Local energies for a lattice exciton on a graph of five sites and eight bonds

The bonds ⟨ij⟩ are 1–2, 1–3, 2–3, 2–4, 2–5, 3–4, 3–5, 4–5. An electron hops with amplitude −t and a hole with −t′. They have energy U on the same site and V on bonded sites. Enclose the lowest eigenvalue E₀ for
  (a) t = 1; t′ = 4; U = −6; V = 0
  (b) t = 1; t′ = 3 on 1–2, 1–3, 4–5 and 4 elsewhere; U = −8; V = −2

Bounds are rounded outwards (lower ones down, upper ones up). Percentages come from the rounded numbers as printed.

(a) Let ψ depend on the particles' sites, in the order named. No off-diagonal element is positive, so by Perron–Frobenius some ground state is nonnegative and has every symmetry. Up to the site permutations (2 3) and (4 5), the amplitudes (with their weights) are ψ₁ on [1,1] (1), ψ₂ on [1,2] (2), ψ₃ on [1,4] (2), ψ₄ on [2,1] (2), ψ₅ on [2,2] (2), ψ₆ on [2,3] (2), ψ₇ on [2,4] (4), ψ₈ on [4,1] (2), ψ₉ on [4,2] (4), ψ₁₀ on [4,4] (2), ψ₁₁ on [4,5] (2). The weight w counts the configurations that share an amplitude. H is symmetric for the squared norm Σ wψ², and ⟨H⟩ = Σ wψ(Hψ)/Σ wψ². On the amplitudes, H acts as
  (Hψ)₁ = −6ψ₁ − 8ψ₂ − 2ψ₄
  (Hψ)₂ = −4ψ₁ − 4ψ₂ − 8ψ₃ − ψ₅ − ψ₆
  (Hψ)₃ = −8ψ₂ − 4ψ₃ − 2ψ₇
  (Hψ)₄ = −ψ₁ − ψ₄ − 4ψ₅ − 4ψ₆ − 2ψ₈
  (Hψ)₅ = −ψ₂ − 4ψ₄ − 6ψ₅ − 5ψ₆ − 8ψ₇ − 2ψ₉
  (Hψ)₆ = −ψ₂ − 4ψ₄ − 5ψ₅ − 8ψ₇ − 2ψ₉
  (Hψ)₇ = −ψ₃ − 4ψ₅ − 4ψ₆ − 5ψ₇ − ψ₁₀ − ψ₁₁
  (Hψ)₈ = −2ψ₄ − ψ₈ − 8ψ₉
  (Hψ)₉ = −ψ₅ − ψ₆ − 4ψ₈ − 5ψ₉ − 4ψ₁₀ − 4ψ₁₁
  (Hψ)₁₀ = −2ψ₇ − 8ψ₉ − 6ψ₁₀ − 5ψ₁₁
  (Hψ)₁₁ = −2ψ₇ − 8ψ₉ − 5ψ₁₀
The row sums are −16, −18, −14, −12, −26, −20, −16, −11, −19, −21, −15, so E₀ ≥ −26 (Gershgorin).

For any positive ψ, the lowest level is a weighted average of the entry-by-entry ratios Hψ/ψ, as the overlap of ψ with that nonnegative ground state shows. So the least ratio is a lower bound (Barta), while ⟨H⟩ is an upper bound. ψ = (3, 3, 3, 3, 6, 5, 4, 3, 5, 5, 4) gives Hψ = (−48, −59, −44, −56, −118, −87, −76, −49, −84, −98, −73), with ratios of about −16, −19.67, −14.67, −18.67, −19.67, −17.4, −19, −16.33, −16.8, −19.6, −18.25. The least gives E₀ ≥ −59/3 ≥ −19.6667, and ⟨H⟩ = (−144 − 354 − 264 − 336 − 1416 − 870 − 1216 − 294 − 1680 − 980 − 584)/(9 + 18 + 18 + 18 + 72 + 50 + 64 + 18 + 100 + 50 + 32) = −8138/449 ≤ −18.1247.

ψ = (6, 7, 6, 8, 17, 13, 11, 6, 11, 13, 10) gives Hψ = (−108, −130, −102, −146, −316, −234, −204, −110, −201, −238, −175), with ratios of about −18, −18.57, −17, −18.25, −18.59, −18, −18.55, −18.33, −18.27, −18.31, −17.5. The least gives E₀ ≥ −316/17 ≥ −18.5883, and ⟨H⟩ = (−648 − 1820 − 1224 − 2336 − 10744 − 6084 − 8976 − 1320 − 8844 − 6188 − 3500)/(36 + 98 + 72 + 128 + 578 + 338 + 484 + 72 + 484 + 338 + 200) ≤ −18.2758.

Hence −18.5883 ≤ E₀ ≤ −18.2758, a gap of 2.5% of the trial energy's depth below the best unsymmetrized configuration (at −6). Numerically (uncertified) E₀ ≈ −18.2858, so the lower bound has 97% of the slack.

(b) Now
  (Hψ)₁ = −8ψ₁ − 6ψ₂ − 2ψ₄
  (Hψ)₂ = −3ψ₁ − 6ψ₂ − 8ψ₃ − ψ₅ − ψ₆
  (Hψ)₃ = −8ψ₂ − 3ψ₃ − 2ψ₇
  (Hψ)₄ = −ψ₁ − 3ψ₄ − 3ψ₅ − 3ψ₆ − 2ψ₈
  (Hψ)₅ = −ψ₂ − 3ψ₄ − 8ψ₅ − 5ψ₆ − 8ψ₇ − 2ψ₉
  (Hψ)₆ = −ψ₂ − 3ψ₄ − 5ψ₅ − 2ψ₆ − 8ψ₇ − 2ψ₉
  (Hψ)₇ = −ψ₃ − 4ψ₅ − 4ψ₆ − 6ψ₇ − ψ₁₀ − ψ₁₁
  (Hψ)₈ = −2ψ₄ − ψ₈ − 6ψ₉
  (Hψ)₉ = −ψ₅ − ψ₆ − 3ψ₈ − 7ψ₉ − 4ψ₁₀ − 4ψ₁₁
  (Hψ)₁₀ = −2ψ₇ − 8ψ₉ − 8ψ₁₀ − 4ψ₁₁
  (Hψ)₁₁ = −2ψ₇ − 8ψ₉ − 4ψ₁₀ − 2ψ₁₁
The row sums are −16, −19, −13, −12, −27, −21, −17, −9, −20, −22, −16, so E₀ ≥ −27.

ψ = (2, 3, 2, 3, 6, 5, 4, 2, 4, 5, 4) gives Hψ = (−40, −51, −38, −48, −125, −92, −79, −32, −81, −96, −68), with ratios of about −20, −17, −19, −16, −20.83, −18.4, −19.75, −16, −20.25, −19.2, −17. The least gives E₀ ≥ −125/6 ≥ −20.8334, and ⟨H⟩ = (−80 − 306 − 152 − 288 − 1500 − 920 − 1264 − 128 − 1296 − 960 − 544)/(4 + 18 + 8 + 18 + 72 + 50 + 64 + 8 + 64 + 50 + 32) = −3719/194 ≤ −19.1701.

ψ = (5, 7, 5, 7, 19, 14, 12, 5, 13, 15, 11) gives Hψ = (−96, −130, −95, −135, −372, −273, −235, −97, −243, −292, −210), with ratios of about −19.2, −18.57, −19, −19.29, −19.58, −19.5, −19.58, −19.4, −18.69, −19.47, −19.09. The least gives E₀ ≥ −235/12 ≥ −19.5834, and ⟨H⟩ = (−480 − 1820 − 950 − 1890 − 14136 − 7644 − 11280 − 970 − 12636 − 8760 − 4620)/(25 + 98 + 50 + 98 + 722 + 392 + 576 + 50 + 676 + 450 + 242) ≤ −19.2915.

Hence −19.5834 ≤ E₀ ≤ −19.2915, a gap of 2.6% of the trial energy's depth below the best unsymmetrized configuration (at −8). Numerically E₀ ≈ −19.3094, so the lower bound has 94% of the slack.